Casimir bounds for Ni₁₀ as a ring of 9 with one edge capped

All 10 sites are Ni²⁺ (s = 1). H = Σ J Sᵢ·Sⱼ over 11 bonds (model values, cm⁻¹):
J = 8 on 1–9, 2–3, 3–4, 4–5, 7–8, 8–9
J = 4 on 1–2, 5–6, 6–7
J = −4 on 1–10, 2–10
Bound E₀, the lowest of its 59,049 energies, by splitting H into solvable pieces.

Bounds are rounded outwards (lower ones down, upper ones up). Gaps, the slack and its shares come from the printed numbers.

If H is a sum of pieces, E₀ is at least the sum of their lowest eigenvalues. S(A) sums the spins on the sites A, so S(A)² = Σ s(s+1) + 2Σ Sᵢ·Sⱼ. Two such spins of sizes a and b, coupled to c (written a ⊗ b → c), have S(A)·S(B) = [c(c+1) − a(a+1) − b(b+1)]/2. Images are under (1 2)(3 9)(4 8)(5 7).

Minimizing each bond, E₀ ≥ −3×4×1×(1 + 1) − 6×8×1×(1 + 1) − 2×4×1×1 = −128. That would need S₁·S(2,9) = −2×2 = −4, below its minimum −3.

A star is a site with some of its neighbours. A linear program shares the couplings among stars:
  2 S₁·S(2,9) ≥ −2×1×(2 + 1) = −6; likewise S₂·S(1,3)
  6 S₃·S(2,4) ≥ −6×1×(2 + 1) = −18; likewise S₉·S(1,8)
  2 S₄·S(3,5) ≥ −2×1×(2 + 1) = −6; likewise S₈·S(7,9)
  4 S₅·S(4,6) ≥ −4×1×(2 + 1) = −12; likewise S₇·S(6,8)
  −4 S₁·S₁₀ ≥ −4×1×1 = −4; likewise S₂·S₁₀
  2 S₄·S₅ ≥ −2×1×(1 + 1) = −4; likewise S₇·S₈
Pairs in several pieces get their full J: 2×2 = 4 on 1–2; 6 + 2 = 8 on 1–9, 3–4; 4 + 2×2 = 8 on 4–5 (and pairs equivalent by symmetry). So E₀ ≥ −2×6 − 2×18 − 2×6 − 2×12 − 2×4 − 2×4 = −100. Triangles such as S(1,2,10)² gain nothing.

S(A)², S(B)² and S(A)·S(B) commute, so mixed pieces are solvable too, bonded or not:
  8 S₃·S(2,4) ≥ −8×1×(2 + 1) = −24; likewise S₉·S(1,8)
  4 S₅·S(4,6) ≥ −4×1×(2 + 1) = −12; likewise S₇·S(6,8)
  −4 S₁₀·S(1,2) + 2 S(1,2)² is least at 1 ⊗ 1 → 2: −4×1 + 2×2 = 0
  4 S₄·S₅ ≥ −4×1×(1 + 1) = −8; likewise S₇·S₈
Pairs in several pieces get their full J: 2×4 = 8 on 4–5 (and pairs equivalent by symmetry). Subtract the squares' s(s+1) terms, 4×2 = 8. So E₀ ≥ −2×24 − 2×12 − 2×8 − 8 = −96.

Any state's mean energy bounds E₀ from above. A collinear state with 3, 5, 7, 9 down frustrates 1–2 and gives −6×8 − 4×4 + 4 = −60. In a coupled state Sᵢ acts as gᵢS(A) (projection theorem), with g = 1 at first. Joining A to B adds the energy K times the product S(A)·S(B), where K = Σ J gᵢgⱼ over the bonds between them:
  Align S(1,8) to 2: g = 1/2.
  S(1,8) with S₉, 2 ⊗ 1 → 1: product (2 − 6 − 2)/2 = −3, K = 2×8×(1/2) = 8, energy −24; g scales by (6 − 3)/2 = 3/2 and −1/2.
  S(1,8,9) with S₆, 1 ⊗ 1 → 2: product (6 − 2 − 2)/2 = 1, K = 0, energy 0; g scales by 1/2 and 1/2.
  S(1,6,8,9) with S₇, 2 ⊗ 1 → 1: product (2 − 6 − 2)/2 = −3, K = 4×(1/2) + 8×(3/8) = 5, energy −15; g scales by (6 − 3)/2 = 3/2 and −1/2.
  S(1,6,7,8,9) with S₄, 1 ⊗ 1 → 2: product (6 − 2 − 2)/2 = 1, K = 0, energy 0; g scales by 1/2 and 1/2.
  S(1,4,6,7,8,9) with S₅, 2 ⊗ 1 → 1: product (2 − 6 − 2)/2 = −3, K = 8×(1/2) + 4×(3/8) = 5.5, energy −16.5; g scales by (6 − 3)/2 = 3/2 and −1/2.
  S(1,4…9) with S₂, 1 ⊗ 1 → 2: product (6 − 2 − 2)/2 = 1, K = 4×(27/64) = 1.6875, energy 1.6875; g scales by 1/2 and 1/2.
  S(1,2,4…9) with S₃, 2 ⊗ 1 → 1: product (2 − 6 − 2)/2 = −3, K = 8×(1/2) + 8×(3/8) = 7, energy −21; g scales by (6 − 3)/2 = 3/2 and −1/2.
  S(1…9) with S₁₀, 1 ⊗ 1 → 2: product (6 − 2 − 2)/2 = 1, K = −4×(81/256) − 4×(3/4) = −273/64, energy −273/64.
So E₀ ≤ −24 − 15 − 16.5 + 1.6875 − 21 − 273/64 = −5061/64, with S = 2.

method | certified E₀ | relative gap to −85.019
11 bonds | ≥ −128.000 | 51%
+ 16 stars | ≥ −100.000 | 18%
+ 1 triangle | ≥ −100.000 | 18%
7 pieces as above | ≥ −96.000 | 13%
best mixed pieces found (1 s) | ≥ −93.638 | 10%
SDP, ⟨O†O⟩ ≥ 0 for O linear in the spins (25 moments, <0.1 s) | ≥ −121.352 | 43%
SDP, O quadratic (560 moments, 0.4 s) | ≥ −86.944 | 2.3%
collinear | ≤ −60.000 | 29%
coupled | ≤ −79.078 | 7.0%
matrix-product state (71 multiplets kept, S = 2, 1 s) | ≤ −85.019 | 0

Uncertified ⟨Sᵢ·Sⱼ⟩, averaged over images, in the matrix-product state (coupled state in brackets): 0.156 (0.422) on 1–2, −1.611 (−1.500) on 1–9, 0.699 (0.533) on 1–10, −1.250 (−1.313) on 3–4, −1.535 (−1.313) on 4–5, −1.215 (−1.313) on 5–6. The last split's slack, −85.019 + 96 = 10.981, divides among its pieces by how far their means in that state (from unrounded correlations) exceed their minima:
piece | mean | minimum | share with images
4 S₄·S₅ | −6.14 | −8 | 34%
−4 S₁₀·S(1,2) + 2 S(1,2)² | 3.03 | 0 | 28%
8 S₃·S(2,4) | −22.88 | −24 | 20%
4 S₅·S(4,6) | −11.00 | −12 | 18%